The vertical singlet–triplet gap of cyclopentadienone, by partitioning

Cyclopentadienone, C₅H₄O, is the planar ring C(O)–CH–CH–CH–CH, numbered 1 to 5 in that order, with O6 on C1. The ring atoms lie on a circle in the yz plane, with z pointing from its centre to C1 and numbers increasing from +z towards +y, and outside bonds are radial. Its bonds, and their symmetric copies, are C1–C2 = 1.51, C2–C3 = 1.35, C3–C4 = 1.49, C1–O6 = 1.21 and C–H = 1.09 Å. Ĥ is the Coulomb Hamiltonian of 6 π electrons (36 more are frozen) in 6 orbitals: π₁² π₂² π₃² of Hartree–Fock (RHF) in cc-pVDZ, and the 3 virtual π combinations closest to the STO-3G space. Its rounded integrals define a finite-basis problem, not the continuum one. Energies are in mEh, with totals counted from E(RHF) = −266.500 Eh. The Fock levels are π₁ −562 (37% on O6), π₂ −447 (28% on O6), π₃ −338 (33% each on C2 and C5), π₄ 112 (20% each on C1 and O6), π₅ 342 (33% each on C3 and C4) and π₆ 367 (43% on C1). Percentages are uncertified weights of orbitals on atoms and, below, of vectors in excitations i → a of the RHF determinant (only the largest are listed). The active orbitals are then relaxed to minimize the mean energy of the two states below (CASSCF), and keep their names.

Bound G = E(triplet) − E(singlet) between the lowest states of each spin in these orbitals (labels in C₂v), from growing sets of perturbatively selected configurations. Bounds are rounded outwards. Widths are taken from the printed bounds; other table entries, intermediate steps and diagnostics use unrounded values.

As an exception, the bounds on G come from the printed bounds on the two energies. The Ritz bound U is rounded up.

Each set starts from the heaviest configuration in its spin's lowest state, as found by an untimed diagonalization. The kept configurations give a Ritz bound U, with residual r. Replacing Ĥ's block among the others by anything smaller gives a lower bound, as a small Schur complement. Two choices are a flat floor q, and a scaled diagonal U + κ(D − U), with D each configuration's mean energy. The best q and κ are found from that whole block, and proved by Cholesky factorizations. For small r, the scaled bound is usually about U − e₂/κ, where e₂ = Σr²/(D − U) is the second-order correction.

The singlet (95 ¹A₁ states) starts from RHF's occupations. Its largest second-order terms are 11.8 (π₂ π₃ → π₄ π₅), 9.94 (π₁ π₂ → π₄ π₆) and 9.83 (π₂² → π₄²). With a residual norm of 255.35 and q = 141, the flat bound is 71.96 − √(69.04² + 255.35²) ≈ −192.6.
kept | ms | U | ‖r‖ | q | flat bound | e₂ | κ | scaled bound | state that limits κ
1 | 9 | 3.0 | 255 | 141 | −192.6 | 77.0 | 0.23 | −170.6 | 32% π₃² → π₄²
4 | 7 | −18.6 | 239 | 182 | −181.9 | 59.6 | 0.32 | −151.2 | 28% π₃² → π₄²
7 | 7 | −41.7 | 194 | 204 | −158.0 | 36.4 | 0.39 | −124.9 | 31% π₃² → π₄²
14 | 8 | −61.3 | 152 | 257 | −133.4 | 19.8 | 0.50 | −103.3 | 25% π₂ → π₄
25 | 8 | −79.0 | 106 | 279 | −119.0 | 7.80 | 0.59 | −94.3 | 35% π₂ → π₄
43 | 9 | −85.7 | 61.5 | 742 | −90.9 | 2.33 | 0.69 | −89.4 | 22% π₁ π₂ π₃ → π₄ π₅ π₆
With 25 kept, the scaled bound is 5.7 under the uncertified −88.557, and the flat one 30. Plain U − e₂ is no bound: with 1 kept it gives −74.0, above that −88.557.

The triplet (96 ³B₂ states) starts from π₃ → π₄. Its largest second-order terms are 25.5 (π₃ → π₆), 13.4 (π₂ → π₅) and 8.58 (π₂ π₃ → π₄²). With a residual norm of 232.65 and q = 186, the flat bound is 148.42 − √(37.58² + 232.65²) ≈ −87.3.
kept | ms | U | ‖r‖ | q | flat bound | e₂ | κ | scaled bound | state that limits κ
1 | 9 | 110.9 | 233 | 186 | −87.3 | 97.8 | 0.18 | −70.4 | 42% π₂ π₃ → π₄²
3 | 8 | 71.2 | 218 | 193 | −96.2 | 57.1 | 0.26 | −62.1 | 42% π₂ π₃ → π₄²
9 | 7 | 49.5 | 197 | 266 | −75.0 | 38.9 | 0.37 | −40.0 | 29% π₁ π₃ → π₄²
14 | 7 | 36.1 | 159 | 280 | −51.1 | 25.4 | 0.41 | −21.2 | 27% π₃² → π₄ π₅
27 | 10 | 20.6 | 123 | 497 | −13.9 | 13.4 | 0.56 | −5.0 | 17% π₂² → π₄ π₅
43 | 9 | 11.1 | 85.4 | 628 | −2.7 | 5.15 | 0.61 | 1.5 | 24% π₁ π₂ → π₄ π₅
With 27 kept, the scaled bound is 9.9 under the uncertified 4.946, and the flat one 19. Plain U − e₂ is no bound: with 1 kept it gives 13.1, above that 4.946. Ignoring the signs outside the kept 27, as Gershgorin's discs do, would cut κ from 0.56 to 0.05.

Factorizations show that no other symmetry of either spin in this space falls below its bound. Row by row, with the better lower bound, G lies in [−73.4, 281.5], [−43.5, 222.4], [1.7, 174.4], [40.1, 139.4], [74.0, 114.9] and [87.2, 100.5]. The last is [2.37, 2.74] eV, with a width of 14% of the uncertified |G| = 93.50 mEh. In this space the singlet is lower, as row 3 is the first to show.